Free energy of a spin-1/2 Heisenberg cluster on a 3×3 square grid

Quantum spins a, b, c, d, e, f, g, h, i of size 1/2 have H = ΣJ S·S′ = −(a·b + a·d + b·c + c·f + d·g + f·i + g·h + h·i) + b·e + d·e + e·f + e·h. With ħ and Boltzmann's constant 1, bound F = −T ln Z at T = 1.

Bounds are rounded outwards (lower ones down, upper ones up), and the gaps between them come from the printed numbers.

There are 2⁹ = 512 states. With X = S(S + 1) = 3/4, the means mₙ of Hⁿ over them are m₁ = 0, m₂ = ΣJ²XX′/3 = (8×(3/4)² + 4×(3/4)²)/3 = 9/4 and, with no triangles, m₃ = −ΣJ³XX′/6 = −(−8×(3/4)² + 4×(3/4)²)/6 = 3/8. Exact integer traces give the next ones as 447/32, 15/2, 16587/128, 4599/32.

Adding angular momenta, −b·(a + c) ≥ −1/2, −d·(a + g) ≥ −1/2, e·(b + d + f + h) ≥ −3/2, −f·(c + i) ≥ −1/2 and −h·(g + i) ≥ −1/2, so H ≥ −7/2. Likewise −b·(a + c) ≤ 1, −d·(a + g) ≤ 1, e·(b + d + f + h) ≤ 1, −f·(c + i) ≤ 1 and −h·(g + i) ≤ 1, so H ≤ 5.

Z/512 is the mean over the spectrum of φ(x) = exp(−x), whose derivatives alternate in sign. A Gauss, Radau or Lobatto rule replaces the spectrum by a few weighted nodes with the same first K moments. It fixes none, one or both of those two ends as nodes, and the others are the roots of an orthogonal polynomial. By Hermite's remainder it overestimates Z if it has a node at −7/2, and otherwise underestimates it.
K = 2: Radau gives (9/58) φ(−7/2) + (49/58) φ(9/14) ≈ 5.139 + 0.444, so F ≥ −7.959.
   Radau gives (100/109) φ(−9/20) + (9/109) φ(5) ≈ 1.439 + 0.001, so F ≤ −6.602.
K = 3: Lobatto gives (789/7667) φ(−7/2) + 0.8588 φ(12/61) + (381/9962) φ(5) ≈ 3.408 + 0.705 + 0.0003, so F ≥ −7.653.
   Gauss, from the roots of 12x² − 2x − 27, gives 0.5277 φ((1 − 5√13)/12) + 0.4723 φ((1 + 5√13)/12) ≈ 2.181 + 0.097, so F ≤ −7.061.
K = 4: Radau, from the roots of 1016x² − 1490x − 1437, gives (283/5408) φ(−7/2) + 0.6570 φ(−0.6639) + 0.2907 φ(2.130) ≈ 1.733 + 1.276 + 0.035, so F ≥ −7.352.
   Radau, from the roots of 2104x² + 1536x − 3885, gives 0.39146 φ(−1.772) + 0.59348 φ(1.042) + 0.015055 φ(5) ≈ 2.303 + 0.209 + 0.0001, so F ≤ −7.159.
K = 5: Lobatto, from the roots of 132104x² − 77596x − 209691, gives 0.03941 φ(−7/2) + 0.5464 φ(−1.000) + 0.4063 φ(1.587) + 0.007887 φ(5) ≈ 1.305 + 1.485 + 0.083 + 5×10⁻⁵, so F ≥ −7.294.
   Gauss, from the roots of 2264x³ − 1108x² − 13871x + 1644, gives 0.2125 φ(−2.305) + 0.6323 φ(0.1177) + 0.1552 φ(2.677) ≈ 2.130 + 0.562 + 0.011, so F ≤ −7.232.
K = 6: Radau, from the roots of x³ − 2.3093x² − 3.4578x + 3.3001, gives 0.02727 φ(−7/2) + 0.36656 φ(−1.4917) + 0.5185 φ(0.7174) + 0.08764 φ(3.084) ≈ 0.903 + 1.629 + 0.253 + 0.004, so F ≥ −7.265.
   Radau, from the roots of x³ + 0.725055x² − 5.24017x − 1.51632, gives 0.15082 φ(−2.5480) + 0.5929 φ(−0.2826) + 0.2520 φ(2.106) + 0.004246 φ(5) ≈ 1.928 + 0.787 + 0.031 + 3×10⁻⁵, so F ≤ −7.248.

Twenty traces took 0.1 s. Gaps are relative to −T ln 512 − F, which is 1.02 at the last row's midpoint, and K = 11 is skipped.
K | F ≥ | F ≤ | gap
6 | −7.265 | −7.248 | 1.7%
7 | −7.2589 | −7.2549 | 0.39%
8 | −7.25700 | −7.25614 | 0.084%
9 | −7.25669 | −7.25651 | 0.018%
10 | −7.256602 | −7.256571 | 0.0030%
12 | −7.25659007 | −7.25658934 | 7.2×10⁻⁵%
For the lower bound at K = 6, the bond-by-bond floor −5 gives −7.283, and the floor −3.39 from a certified diagonalization gives −7.263.

The susceptibility has χT = tr M²e^(−H/T)/Z, with M = ΣSᶻ. The same rules bound that trace, on the spectrum weighted by M², and it is divided by the opposite bound on Z. The mean of M² over all states is ΣX/3 = 9/4, that of M²H is (2/9)ΣJXX′ = −1/2, and higher powers of H give 75/16, −109/32, 3711/128, −1061/32. With K = 12:
T | F ≥ | F ≤ | χT ≥ | χT ≤
4 | −25.230 | −25.229 | 2.366 | 2.367
2 | −13.018 | −13.017 | 2.477 | 2.478
1 | −7.257 | −7.256 | 2.765 | 2.766
1/2 | −4.840 | −4.839 | 3.589 | 3.594
1/4 | −3.98 | −3.95 | 4.45 | 4.94